One electron on the bare nuclei of C₃H₅FO (SMILES CO/C=C\F)

The 10 nuclei of C₃H₅FO are fixed by this idealized Z-matrix, in bohr and degrees:
C1
O2 C1 2.7
C3 O2 2.6 C1 117
C4 C3 2.5 O2 130 C1 0
F5 C4 2.55 C3 124 O2 0
H6 C1 2.05 O2 108 C3 180
H7 C1 2.05 O2 111 C3 60
H8 C1 2.05 O2 111 C3 −60
H9 C3 2.05 O2 109 C1 180
H10 C4 2.05 C3 125 O2 180
One nonrelativistic electron in ℝ³ has H = −½Δ − Σ Zᵢ/rᵢ in atomic units. We enclose the deepest levels of this ion, C₃H₅FO³⁹⁺.

Bounds are rounded outwards (lower ones down, upper ones up). Percentages come from the printed numbers.

Near a nucleus Z, the other 9 attract by Φ + U₁ + U₂ + …, where the multipole Uₗ has the angular mean square (Mₗrˡ)²/(2l+1), so M₁ is the field. Its 1s level should be near e = −Z²/2 − Φ. Distances are shown rounded, but all sums use them unrounded.
C1: Φ = 8/2.7 + 6/4.52 + 6/5.45 + 9/5.12 + 3×1/2.05 + 1/6.25 + 1/7.50 ≈ 8.905, so e ≈ −26.905. The fields, 1.1 from O2, 0.34 from F5, 0.29 from C3, 0.24 from H6 and 5 more, combine to M₁ = 1.44; M₂ = 0.328 and M₃ = 0.242.
O2: Φ = 6/2.7 + 6/2.6 + 6/4.62 + 9/5.60 + 1/3.86 + 2×1/3.93 + 1/3.80 + 1/6.49 ≈ 8.621, so e ≈ −40.621. The fields, 0.89 from C3, 0.82 from C1, 0.29 from F5, 0.28 from C4 and 5 more, combine to M₁ = 1.53; M₂ = 0.467 and M₃ = 0.213.
C3: Φ = 6/4.52 + 8/2.6 + 6/2.5 + 9/4.46 + 1/6.21 + 2×1/5.09 + 1/2.05 + 1/4.04 ≈ 10.112, so e ≈ −28.112. The fields, 1.2 from O2, 0.96 from C4, 0.45 from F5, 0.29 from C1 and 5 more, combine to M₁ = 1.37; M₂ = 0.661 and M₃ = 0.309.
C4: Φ = 6/5.45 + 8/4.62 + 6/2.5 + 9/2.55 + 1/7.46 + 2×1/5.42 + 1/3.97 + 1/2.05 ≈ 10.003, so e ≈ −28.003. The fields, 1.4 from F5, 0.96 from C3, 0.37 from O2, 0.24 from H10 and 5 more, combine to M₁ = 1.45; M₂ = 0.667 and M₃ = 0.340.
F5: Φ = 6/5.12 + 8/5.60 + 6/4.46 + 6/2.55 + 1/7.13 + 2×1/4.61 + 1/6.31 + 1/3.80 ≈ 7.295, so e ≈ −47.795. The fields, 0.92 from C4, 0.30 from C3, 0.26 from O2, 0.23 from C1 and 5 more, combine to M₁ = 1.58; M₂ = 0.409 and M₃ = 0.147.

Cutting space into disjoint balls and their exterior, with Neumann conditions, lowers every level. For a nucleus alone in a ball of radius d, the slopes of hydrogen's regular s and p solutions at Zd give floors, in units of Z²: F (d = 1.2) has its first two levels above −0.501×81 and −0.136×81; O (d = 0.7) has its first two levels above −0.503×64 and −0.181×64; C (d = 0.9) has its first two levels above −0.504×36 and −0.183×36; H (d = 0.6) has no level under −2.557. In O2's ball the others attract by at most Σ Z/(distance − 0.7) ≈ 6/2 + 6/1.9 + 6/3.92 + 9/4.90 + 1/3.16 + 2×1/3.23 + 1/3.10 + 1/5.79, which rounds up to 11.0. The exterior's potential is harmonic, so it is lowest on some ball's surface. For each ball, here are that attraction, the floors under its first two levels, and the floor under the potential on its surface.
ball | others | first | second | surface
C1 | 12.5 | −30.7 | −19.1 | −19.2
O2 | 11.0 | −43.2 | −22.6 | −22.5
C3, C4 | 14.5 | −32.7 | −21.1 | −21.2
F5 | 11.0 | −51.6 | −22.1 | −18.5
H7 (the worst H) | 12.5 | −15.1 | – | −14.2
So at most 5 levels lie under ρ = −22.6, set by O2's second level, and the ground energy is at least −51.6, against −800 for the united atom.

With that count, Temple's lower bound lies about σ²/(−22.6 − e) under the energy of a trial function with variance σ². A plain 1s has σ² ≈ M₁²/Z² + 9M₂²/2Z⁴ + 45M₃²/Z⁶. The factor 1 + Σ Uₗ(1/(lZ²) + r/((l+1)Z)), over l ≤ L, cancels those multipoles and gains about 9M₁²/4Z⁴ + 15M₂²/2Z⁶ + 525M₃²/8Z⁸.
C1: σ² ≈ 1.44²/36 + 0.328²/288 + 0.242²/1037 ≈ 0.058, and with every remainder bounded it is at most 0.059, costing 0.059/4.31 = 0.014. Polarizing gains 0.0036 + 1.7×10⁻⁵ + 2.3×10⁻⁶, and leaves σ² ≤ 0.00083, 0.00022, 0.00015 for L = 1, 2, 3.
O2: σ² ≈ 1.53²/64 + 0.467²/910 + 0.213²/5825 ≈ 0.037, and with every remainder bounded it is at most 0.037, costing 0.037/18.0 = 0.0021. Polarizing gains 0.0013 + 6.2×10⁻⁶ + 1.8×10⁻⁷, and leaves σ² ≤ 0.00027, 2.3×10⁻⁵, 1.3×10⁻⁵ for L = 1, 2, 3.
C3: σ² ≈ 1.37²/36 + 0.661²/288 + 0.309²/1037 ≈ 0.054, and with every remainder bounded it is at most 0.055, costing 0.055/5.51 = 0.010. Polarizing gains 0.0033 + 7.0×10⁻⁵ + 3.7×10⁻⁶, and leaves σ² ≤ 0.0019, 0.00025, 0.00012 for L = 1, 2, 3.
C4: σ² ≈ 1.45²/36 + 0.667²/288 + 0.340²/1037 ≈ 0.060, and with every remainder bounded it is at most 0.061, costing 0.061/5.40 = 0.011. Polarizing gains 0.0037 + 7.2×10⁻⁵ + 4.5×10⁻⁶, and leaves σ² ≤ 0.0020, 0.00030, 0.00015 for L = 1, 2, 3.
F5: σ² ≈ 1.58²/81 + 0.409²/1458 + 0.147²/11810 ≈ 0.031, and with every remainder bounded it is at most 0.032, costing 0.032/25.2 = 0.0013. Polarizing gains 0.00086 + 2.4×10⁻⁶ + 3.3×10⁻⁸, and leaves σ² ≤ 0.00016, 8.1×10⁻⁶, 5.7×10⁻⁶ for L = 1, 2, 3.

Lehmann's method treats the 5 functions together: if (H−λ)(H−ρ) is negative on the span of m of them, m levels lie between λ and ρ. Terms between sites are bounded by Cauchy–Schwarz. This and Ritz's upper bounds take 0.6 s of interval arithmetic. The table has each level's enclosure without polarization, its widths before rounding as L grows, and the best enclosure.
level | near | L=0 | widths at L=1, 2, 3 | best | width/Φ
1 | F5 | [−47.7964, −47.7951] | 6×10⁻⁶, 3×10⁻⁷, 2×10⁻⁷ | [−47.7960141, −47.7960138] | 4×10⁻⁶%
2 | O2 | [−40.6226, −40.6205] | 1×10⁻⁵, 1×10⁻⁶, 6×10⁻⁷ | [−40.6218210, −40.6218203] | 8×10⁻⁶%
3 | C3 | [−28.1222, −28.1122] | 0.0004, 7×10⁻⁵, 4×10⁻⁵ | [−28.11565, −28.11560] | 0.0005%
4 | C4 | [−28.015, −28.002] | 0.0004, 8×10⁻⁵, 5×10⁻⁵ | [−28.00677, −28.00671] | 0.0006%
5 | C1 | [−26.919, −26.904] | 0.0002, 5×10⁻⁵, 3×10⁻⁵ | [−26.90868, −26.90864] | 0.0004%

The C levels spread over at least 1.20, from C3 up to C1. To more digits C4's e is in [−28.0029954, −28.0029953], so level 4 lies between 0.00371 and 0.00378 below it. The balls' −51.6 was 8.0% too low.